Lower bounds from spin-reflection positivity for a C₁₁H₁₁ radical with one hexagon in the Pariser–Parr–Pople model

The molecule is C₁₁H₁₁, with the SMILES [CH2]c1cccc(C=C)c1C=C. Its 11 carbons, numbered in that order, have one π orbital each, and the 11 bonds are 1–2–…–8, 9–10–11, 2–9 and 6–9. The Hamiltonian is H = −t Σ hᵢⱼ + U Σ nᵢ↑nᵢ↓ + Σ Vᵢⱼ(nᵢ − 1)(nⱼ − 1), where hᵢⱼ = Σσ (c†ᵢσ cⱼσ + h.c.) hops along a bond. Here t = 2.4 eV and U = 8 eV. The geometry is idealized as flat, with bonds of 1.4 Å, regular rings, radial bonds from the rings and 120° angles in the chains; 9–6–7–8 and 6–9–10–11 are trans. The last sum has each pair of atoms once. At r Å apart, Vᵢⱼ is the screened form U/(2√(1 + 0.6117r²)) rounded to 0.01 eV, which at the shortest distances gives 2.70 eV at 1.40 Å, 1.87 eV at 2.42 Å and 1.66 eV at 2.80 Å.

E(M) is the lowest energy of this finite lattice model with 11 π electrons and Sᶻ = M, that is, with total spin at least M. We certify these energies and the spin gap.

Bounds are rounded outwards (lower ones down, upper ones up), unless marked ≈. Differences and percentages come from the printed numbers, and errors marked < are rounded up.

Atoms 1, 3, 5, 7, 9 and 11 form one sublattice, against five in the other, and we start from half the difference, M = 1/2. Exchange particles and holes for the down spins, with a sign on one sublattice. A state becomes a 462×462 matrix W, indexed by the occupations a of six up electrons and b of six down holes. H acts as L(W) = TW + WT + D∘W, where T is the spinless hopping, ∘ multiplies entries, and D(a, b) = ½Σᵢⱼ Vᵢⱼ(aᵢ − bᵢ)(aⱼ − bⱼ) with Vᵢᵢ = 8 eV. Moving one electron from atom 1 to 2 costs D = 8 − 2.7 = 5.3 eV. The matrix V has no eigenvalue below 4.57 eV, so the cross term −a·Vb is minus a Gram matrix.

Replacing a Hermitian W by |W| can't raise that term and changes no other, so some lowest state has W₀ ⪰ 0 (Lieb). If W ≻ 0 and L(W) ⪰ eW, then E(1/2) tr(W₀W) = tr(W₀L(W)) ≥ e tr(W₀W). This matrix form of Barta's bound needs only 462×462 factorizations for 213,444 amplitudes. The Hückel levels are ±5.537, ±3.685, ±3.394, ±2.400, ±1.355 and 0 eV. W = 1 has L(W) = 2T, so the lowest six give e ≈ 2×(−16.371) = −32.742 eV. The best determinant found gives −18.81081 eV and a converged Lanczos vector −20.81791 eV. Errors below are measured from the latter, as shares of the correlation energy between the two, 2.00710 eV.

The matrix exp(−βT) is a projected spin-density-wave state, and multiplying its entries by exp(−gD), a Jastrow factor, keeps it positive (β and g are in 1/eV). With tr W² = 1 and δ = 10⁻⁷ added to the diagonal, the largest e and the Rayleigh quotient bracket E(1/2) (a dash is below −100):

β | g = 0 | g = 0.02 | g = 0.05 | g = 0.07 | g = 0.1
0.2 | [−23.3, −16.7] | [−23.7, −16.1] | [−24.5, −14.9] | [−25.0, −14.0] | [−25.8, −12.7]
0.4 | [–, −19.2] | [−56, −19.5] | [−22.0, −19.4] | [−22.2, −19.0] | [−23.1, −18.1]
0.5 | [–, −19.1] | [−85, −19.7] | [−26.7, −20.03] | [−21.75, −19.91] | [−22.5, −19.2]
1 | [–, −18.4] | [–, −19.3] | [−54, −20.26] | [−38, −20.52] | [−34, −20.45]
2 | [–, −18.1] | [–, −19.1] | [−96, −20.08] | [−75, −20.41] | [−59, −20.44]
5 | [–, −18.0] | [–, −19.0] | [–, −20.03] | [–, −20.37] | [–, −20.41]

The best lower bound here, at β = 0.5 and g = 0.07, errs by 46%, and the best upper bound, at β = 1 and g = 0.07, by 15%. The latter state's own lower bound is worse than that of W = 1. Lanczos vectors grown from W = 1 needn't be positive, so δ is tuned for their lower bounds.

steps | least eigenvalue of W | δ | E(1/2) ≥ | error | E(1/2) ≤ | error
4 | −0.04 | 0.1 | −25.67 | 242% | −16.818 | 199%
8 | −0.01 | 0.1 | −22.81 | 99% | −20.287 | 26%
12 | −0.009 | 0.3 | −26.25 | 271% | −20.742 | 3.8%
16 | −8×10⁻⁴ | 0.01 | −24.05 | 161% | −20.8120 | 0.29%
24 | −6×10⁻⁵ | 3×10⁻⁴ | −21.22 | 20% | −20.81785 | 0.0030%
32 | −10⁻⁶ | 3×10⁻⁵ | −20.859 | 2.0% | −20.81791 | <0.0005%

After 91 Lanczos steps, W's eigenvalues begin 0.880, 0.238, 0.212, 0.168 and 0.137. With δ = 10⁻⁹ it proves −20.81792 ≤ E(1/2) ≤ −20.81791 eV, in 2.7 s. Other sectors go the same way.

M | size of W | free electrons | E(M) ≥ | E(M) ≤ | E(M) − E(M − 1)
1/2 | 462 | −32.742 | −20.8180 | −20.8179 | –
3/2 | 330 | −30.032 | −18.9671 | −18.9670 | [1.8508, 1.8510]
5/2 | 165 | −25.232 | −15.8285 | −15.8284 | [3.1385, 3.1387]
7/2 | 55 | −18.444 | −11.7185 | −11.7184 | [4.1099, 4.1101]
9/2 | 11 | −11.074 | −6.8855 | −6.8854 | [4.8329, 4.8331]
11/2 | 1 | 0.000 | 0.0000 | 0.0000 | [6.8854, 6.8855]

So the ground state is a doublet, and the lowest state of higher spin is 1.8508 to 1.8510 eV above it, against 2.710 eV for free electrons.